Intermediate Hamiltonians for a well behind a barrier in two dimensions

In the continuum in two dimensions, H = −∇² + V(r) (ħ = 1, mass ½), with V(r) = 40(r − 3)e^(−r). Bound the lowest level E with m = 0 and with |m| = 1, by splitting off a solvable Coulomb Hamiltonian H₀ and projecting the rest on N functions. Errors, in brackets, are relative to the binding energy.

Bounds are rounded outwards (lower ones down, upper ones up), and the Sturmians' κ and Z in the safe direction. Errors come from the printed numbers.

Write H = H₀ + W with W > 0. By Cauchy–Schwarz, W ≥ Σ|i⟩(B⁻¹)ᵢⱼ⟨j| for any N functions, where Bᵢⱼ = ⟨i|1/W|j⟩. Bazley takes H₀'s lowest eigenstates, so the levels are bounded below by those of an N×N matrix, but capped at the first level of H₀ that is left out. Ritz's upper bound uses ⟨i|W|j⟩ in place of B⁻¹. Integrals and eigenvalues are enclosed in interval arithmetic, and errors are measured from the middle of a validated node count's interval. The tables give that matrix's lowest eigenvalue, the cap, and the resulting bounds.

For m = 0, −74.660723 < E < −74.660722, and the next level is between −36.11 and −36.10. The base potential −34/r leaves W = 34/r + 40(r − 3)e^(−r). H₀'s levels begin −1156, −1156/9 and −46.24, and its first two reduced radial functions are √r e^(−34r) and (1 − 68r/3)√r e^(−34r/3). In the first, ⟨1/W⟩ ≈ 0.001019765, whose inverse 980.618 replaces ⟨W⟩ = 721596008/328509 ≈ 2196.58. For N = 2, with normalized functions, B ≈ [[0.001019765, −0.0004635758], [−0.0004635758, 0.01838420]] and B⁻¹ ≈ [[991.989, 25.0140], [25.0140, 55.0253]].
N | matrix's lowest | cap | lower | Ritz | lower, next level
1 | −175.4 | −1156/9 | −176 (136%) | 1041 (1490%) | −128.5 (256%)
2 | −170.46 | −46.24 | −170.5 (128%) | −63.1 (15%) | −67.0 (86%)
3 | −169.61 | −1156/49 | −169.7 (127%) | −68.6 (8.1%) | −59.8 (66%)
4 | −169.14 | −1156/81 | −169.2 (127%) | −69.0 (7.6%) | −57.6 (60%)
6 | −168.83 | −1156/169 | −168.9 (126%) | −69.2 (7.3%) | −56.6 (57%)

Bound Coulomb states are not complete, but the Sturmians Sₙ, which are √r e^(−κr) times Laguerre polynomials orthonormal in the weight 1/r, are. With a base −Z/r, they make H₀ + κ² diagonal, with entries 2κ(n + 0.5) − Z for n = 0, 1, …. Projecting W on Sₙ/r then proves E ≥ −κ² if that diagonal plus B⁻¹ is positive, and no omitted entry is negative. Any Z ≥ 32 keeps W positive, and Z is taken about as large as the omitted entries allow. The Ritz column uses its own κ, at which −κ² is its result. For N = 1, κ = 11.34 and Z = 34 give the entries −22.66 and 0.02, and B⁻¹ ≈ 28.4397 lifts the first to 5.8. For N = 2, κ = 8.64138 and Z = 43.2 give the entries −34.55862, −17.27586 and 0.0069. Then B ≈ [[0.02755314, −0.005104414], [−0.005104414, 0.03904725]], and the sum [[2.63564, 4.86218], [4.86218, 8.96974]] has determinant 0.00021.
N | κ | Z | lower | Sturmian Ritz | time
1 | 11.34 | 34 | −128.6 (72%) | −49.9 (33%) | 0.1 s
2 | 8.64138 | 43.2 | −74.674 (0.018%) | −72.5 (2.9%) | 0.2 s
3 | 8.64083 | 60 | −74.6640 (0.0044%) | −74.6527 (0.011%) | 0.4 s
4 | 8.6406521 | 77 | −74.66087 (0.00020%) | −74.6544 (0.0085%) | 0.6 s
From below, one Sturmian beats the best result with six bound states.

For |m| = 1, −49.557219 < E < −49.557218, and the next level is between −23.18 and −23.17. With the base −34/r, H₀'s levels begin −1156/9, −46.24 and −1156/49, and its first two reduced radial functions are r^(3/2) e^(−34r/3) and (1 − 68r/15)r^(3/2) e^(−34r/5). In the first, ⟨1/W⟩ ≈ 0.01408552, whose inverse 70.9949 replaces ⟨W⟩ ≈ 161.609. For N = 2, with normalized functions, B ≈ [[0.01408552, −0.01781867], [−0.01781867, 0.1730123]] and B⁻¹ ≈ [[81.6302, 8.40716], [8.40716, 6.64580]].
N | matrix's lowest | cap | lower | Ritz | lower, next level
1 | −57.45 | −46.24 | −57.5 (16%) | 33.2 (167%) | −46.3 (99.8%)
2 | −52.35 | −1156/49 | −52.4 (5.7%) | −48.77 (1.6%) | −34.1 (47%)
3 | −51.26 | −1156/81 | −51.3 (3.5%) | −48.98 (1.2%) | −31.7 (37%)
4 | −51.00 | −1156/121 | −51.0 (2.9%) | −49.04 (1.0%) | −30.3 (31%)
6 | −50.84 | −1156/225 | −50.9 (2.7%) | −49.07 (0.98%) | −29.2 (26%)

The deeper base −100/r, tuned for N = 6, has the levels −10000/9, −400 and −10000/49. In its lowest state, ⟨1/W⟩ ≈ 0.000652872, whose inverse 1531.69 replaces ⟨W⟩ ≈ 2111.39. For N = 2, with normalized functions, B ≈ [[0.000652872, −0.000268345], [−0.000268345, 0.00221226]] and B⁻¹ ≈ [[1612.07, 195.542], [195.542, 475.745]].
N | matrix's lowest | cap | lower | Ritz | lower, next level
1 | 420.6 | −400 | −400 (707%) | 1001 (2120%) | −400 (1630%)
2 | −0.51 | −10000/49 | −205 (314%) | 26.7 (154%) | −205 (785%)
3 | −45.84 | −10000/81 | −123.5 (149%) | −42.8 (14%) | −124 (435%)
4 | −49.56279 | −10000/121 | −82.7 (67%) | −49.500 (0.12%) | −82.7 (257%)
6 | −49.5784 | −400/9 | −49.579 (0.044%) | −49.537 (0.041%) | −44.5 (92%)
The cap sets the lower bound on E at N = 1, 2, 3 and 4.

With Sturmians, the entries are 2κ(n + 1.5) − Z. For N = 1, κ = 7.075 and Z = 35.3 give the entries −14.075 and 0.075, and B⁻¹ ≈ 14.07562 lifts the first to 0.00062. For N = 2, κ = 7.0433 and Z = 49 give the entries −27.8701, −13.7835 and 0.3031. Then B ≈ [[0.033709636, −0.0081489376], [−0.0081489376, 0.041963421]], and the sum [[3.256191, 6.044460], [6.044460, 11.22056]] has determinant 0.00079.
N | κ | Z | lower | Sturmian Ritz | time
1 | 7.075 | 35.3 | −50.06 (1.0%) | −39.8 (20%) | 0.1 s
2 | 7.0433 | 49 | −49.609 (0.10%) | −49.28 (0.56%) | 0.3 s
3 | 7.0398 | 63 | −49.5588 (0.0032%) | −49.479 (0.16%) | 0.3 s
4 | 7.039709 | 77 | −49.55751 (0.00059%) | −49.55622 (0.0020%) | 0.6 s
From below, three Sturmians beat the best result with six bound states.